An image state above a dielectric film in a pressing field

A film of thickness d = 2 and permittivity 1.5 lies on a metal, so v = 0.05/z + 0.24Σ (−0.2)ⁿ⁻¹/(z + 2n) over n ≥ 1. In atomic units H = −½ d²/dz² + V on the continuum z > 0, with a hard wall at 0 and V = −v + 0.0002z. Enclose E, the third level.

Bounds are rounded outwards (lower ones down, upper ones up), and coefficients so as to raise the parabola. Gaps and percentages come from the printed numbers.

Near 0, v ≈ 0.05/z + 0.1094, and far out v ≈ 0.25/z − (1/3)/z². Since V ≥ −0.25/z, the Coulomb level with two nodes, n = 3, gives E ≥ −0.25²/(2·3²) = −1/288. V is concave in z², so it lies below the parabola −0.002987 + 0.000003267z² that touches at z = 47. Its frequency is ω = √0.000006534, so E ≤ −0.002987 + 5.5ω ≤ 0.011072.

Some values, each from the unrounded v:
z | z·v | V | parabola
1 | 0.122 | −0.121 | −0.00298
4 | 0.189 | −0.0465 | −0.00293
10 | 0.221 | −0.0201 | −0.00266
20 | 0.234 | −0.00772 | −0.00168
30 | 0.239 | −0.00198 | −4.67e-5
40 | 0.242 | 0.00195 | 0.00224
60 | 0.245 | 0.00792 | 0.00877
100 | 0.247 | 0.0175 | 0.0297
200 | 0.248 | 0.0388 | 0.128

Temple's E ≥ ⟨H⟩ − variance/(ρ − ⟨H⟩) needs a floor ρ under all but three levels. Counting nodes in a staircase below V gives ρ = 0.01114.

Lehmann's and Ritz's bounds from z (1 + (α − 0.05)z)exp(−αz), with a geometric sequence of α chosen afresh in each row. The moments (uncertified) are Ritz's, and the variance is that of the mixture with the highest Temple bound. Gaps are relative to the last ⟨v⟩.
functions | first α | ratio | ⟨z⟩ | ⟨v⟩ | variance | lower | upper | gap/⟨v⟩ | seconds, given the α
3 | 0.11 | 1.2 | 40.7 | 0.00947 | 2.8e-6 | 0.00604 | 0.00666 | 0.067 | 0.03
4 | 0.08 | 1.2 | 40.7 | 0.00888 | 1.6e-6 | 0.00632 | 0.00656 | 0.026 | 0.03
5 | 0.09 | 1.2 | 39.1 | 0.00922 | 1.3e-6 | 0.00629 | 0.00648 | 0.020 | 0.03
7 | 0.08 | 1.2 | 38.6 | 0.00926 | 9.7e-8 | 0.0064356 | 0.0064437 | 8.7e-4 | 0.04
10 | 0.09 | 1.2 | 38.5 | 0.00927 | 3.3e-9 | 0.00644189 | 0.00644250 | 6.6e-5 | 0.2
14 | 0.05 | 1.2 | 38.5 | 0.00927 | 1.0e-10 | 0.006442423 | 0.006442445 | 2.4e-6 | 0.07
19 | 0.03 | 1.2 | 38.5 | 0.00927 | 1.5e-11 | 0.0064424402 | 0.0064424434 | 3.5e-7 | 0.09

So 0.0064424402 ≤ E ≤ 0.0064424434. Half of the variance comes from z < 20 with three functions, and from z < 57 with 19. Relative to ⟨v⟩, the earlier lower bound falls short of the best upper one by 107% (Coulomb).

Varying d:
d | parabola | lower | upper
0.7 | 0.01097 | 0.0056221 | 0.0056226
1.4 | 0.011025 | 0.0061182 | 0.0061183
2 | 0.011072 | 0.0064424 | 0.0064425
2.8 | 0.01113 | 0.0067922 | 0.0067924
5.6 | 0.011319 | 0.0076401 | 0.0076402